The fourth electron miniband of a nonpolar GaN/AlGaN superlattice with ten layers in 9 nm

At zero in-plane momentum, an electron's envelope u(z) has H = −(d/dz) p (d/dz) + V, with p = (38.1/m) meV nm² for a relative mass m. These model layers repeat without end:

layer | material | d (nm) | V (meV) | m
1 | Al0.25Ga0.75N | 0.5 | 400 | 0.23
2 | GaN | 1.2 | 0 | 0.2
3 | Al0.5Ga0.5N | 0.5 | 850 | 0.26
4 | GaN | 1 | 0 | 0.2
5 | Al0.5Ga0.5N | 1 | 850 | 0.26
6 | GaN | 1 | 0 | 0.2
7 | Al0.5Ga0.5N | 0.8 | 850 | 0.26
8 | GaN | 1 | 0 | 0.2
9 | Al0.25Ga0.75N | 0.5 | 400 | 0.23
10 | Al0.1Ga0.9N | 1.5 | 160 | 0.21

Enclose miniband 4 for all Bloch vectors, in meV.

All bounds are rounded outwards (lower ones down, upper ones up). Widths, gaps and percentages come from the printed bounds.

A free (Neumann) cut lets u jump, so it can only lower the levels. A hard (Dirichlet) one forces u = 0, and can only raise them. Neither leaves any dependence on the Bloch vector. Cutting all ten interfaces leaves boxes with levels V + p(jπ/d)², from j = 0 if free and j = 1 if hard. Here p ≈ 165.652, 190.50, 146.538, 190.50, 146.538, 190.50, 146.538, 190.50, 165.652, 181.4286 and pπ²/d² ≈ 6539.7, 1305.7, 5785.1, 1880.2, 1446.3, 1880.2, 2259.8, 1880.2, 6539.7, 795.83. Rounded outwards, the free levels start 0, 0, 0, 0, 160 and the hard ones 956, 1306, 1881, 1881, 1881.

Cutting through the middles of layers 1, 3, 5, 7 and 9 leaves five wells.

between layers | lowest free levels ≥ | lowest hard levels ≤
1 and 3 | 154.4, 978.1 | 608.4, 2475.3
3 and 5 | 292.4, 1203.1 | 626.5, 2509.4
5 and 7 | 325.3 | 553.6, 2221.1
7 and 9 | 207.7, 1144.2 | 676.8
9 and 1 | 216.3, 718.4 | 594.7, 1907.7

Sorted, these put miniband 4 in [292.4, 626.5] and miniband 5 above 325.3, which doesn't separate them.

Each level is certified by a count. A layer's solution with end values u and w gives ⟨H − E⟩ = a(u² + w²) − 2buw, where q = √(|E − V|/p), a = pq cot qd and b = pq/sin qd (hyperbolic if E < V). Adding these forms gives an exact Schur complement, a cyclic matrix in which neighbouring interfaces couple by −b (the last by +b if u is antiperiodic). So the levels below E number Σ ⌊qd/π⌋, over layers with E > V, plus that matrix's negative pivots (Wittrick–Williams).

By Floquet theory the bottom of miniband 4 is the fourth antiperiodic level. At E = 435, with p and q unrounded in the later columns:

layer | E − V | q | qd | a | b
1 | 35 | 0.4597 | 0.230 | 325.45 | 334.24
2 | 435 | 1.5111 | 1.813 | −71.22 | 296.55
3 | −415 | 1.6829 | 0.841 | 359.18 | 261.15
4 | 435 | 1.5111 | 1.511 | 17.20 | 288.38
5 | −415 | 1.6829 | 1.683 | 264.25 | 94.94
6 | 435 | 1.5111 | 1.511 | 17.20 | 288.38
7 | −415 | 1.6829 | 1.346 | 282.42 | 137.65
8 | 435 | 1.5111 | 1.511 | 17.20 | 288.38
9 | 35 | 0.4597 | 0.230 | 325.45 | 334.24
10 | 275 | 1.2312 | 1.847 | −63.25 | 232.15

From the interface before layer 1, the diagonal is 262.20, 254.23, 287.96, 376.38, 281.45, 281.45, 299.62, 299.62, 342.65, 262.20 and the corner entry 232.15. These rounded entries have pivots 262, −172, 800, 291, −4.2, 2410, 265, 228, −21.9, 10.3, of the same signs as the exact ones, so the count is 0 + 3 = 3 and the bottom is above 435.

The top of miniband 4 is the fourth periodic level. At E = 497.5:

layer | E − V | q | qd | a | b
1 | 97.5 | 0.7672 | 0.384 | 314.89 | 339.57
2 | 497.5 | 1.6160 | 1.939 | −118.85 | 330.00
3 | −352.5 | 1.5510 | 0.775 | 349.60 | 265.64
4 | 497.5 | 1.6160 | 1.616 | −13.93 | 308.17
5 | −352.5 | 1.5510 | 1.551 | 248.68 | 100.92
6 | 497.5 | 1.6160 | 1.616 | −13.93 | 308.17
7 | −352.5 | 1.5510 | 1.241 | 268.75 | 143.43
8 | 497.5 | 1.6160 | 1.616 | −13.93 | 308.17
9 | 97.5 | 0.7672 | 0.384 | 314.89 | 339.57
10 | 337.5 | 1.3639 | 2.046 | −127.28 | 278.26

From the interface before layer 1, the diagonal is 187.61, 196.04, 230.75, 335.67, 234.75, 234.75, 254.82, 254.82, 300.96, 187.61 and the corner entry −278.26. These rounded entries have pivots 188, −419, 491, 192, −260, 274, −91.9, 479, 103, −2.6, of the same signs as the exact ones, so the count is 0 + 4 = 4 and the top is below 497.5.

Bisecting on the same count gives the levels for each choice of cut:

cut at | bottom ≥ | top ≤ | excess over the last row's width | time
every interface | 0 | 1881 | 2917% | –
every barrier | 292.4 | 626.5 | 436% | 0.9 s
middle of layer 1 only | 427 | 575 | 137% | 0.2 s on average
middle of layer 2 only | 417.7 | 508.7 | 46% | –
middle of layer 3 only | 426 | 560 | 115% | –
middle of layer 4 only | 433 | 560 | 104% | –
middle of layer 5 only | 419.4 | 497.7 | 26% | –
middle of layer 6 only | 420 | 576 | 150% | –
middle of layer 7 only | 435.0 | 514.0 | 27% | –
middle of layer 8 only | 430.1 | 524.6 | 52% | –
middle of layer 9 only | 416 | 578 | 160% | –
middle of layer 10 only | 429.3 | 499.6 | 13% | –
no cut | 435.09 | 497.43 | – | 0.1 s

The free cut in layer 9 loses about 19 at the bottom. Adding γu² just after it and subtracting γu² just before it changes nothing in the uncut crystal, but makes the bound 434.69 at γ = −1100, 435.09 at γ = −2200 and 435.00 at γ = −4500 meV nm. These γ are chosen from the uncut crystal's edge state, as about half, once and twice its p(du/dz)/u ≈ −2231 there.

With no cut, the bottom is also at most 435.10 and the top at least 497.42, so the width lies in [62.32, 62.34]. Miniband 3 ends in [416.03, 416.04], so the gap below lies in [19.05, 19.07]. Miniband 5 starts in [577.10, 577.11], so the gap above lies in [79.67, 79.69].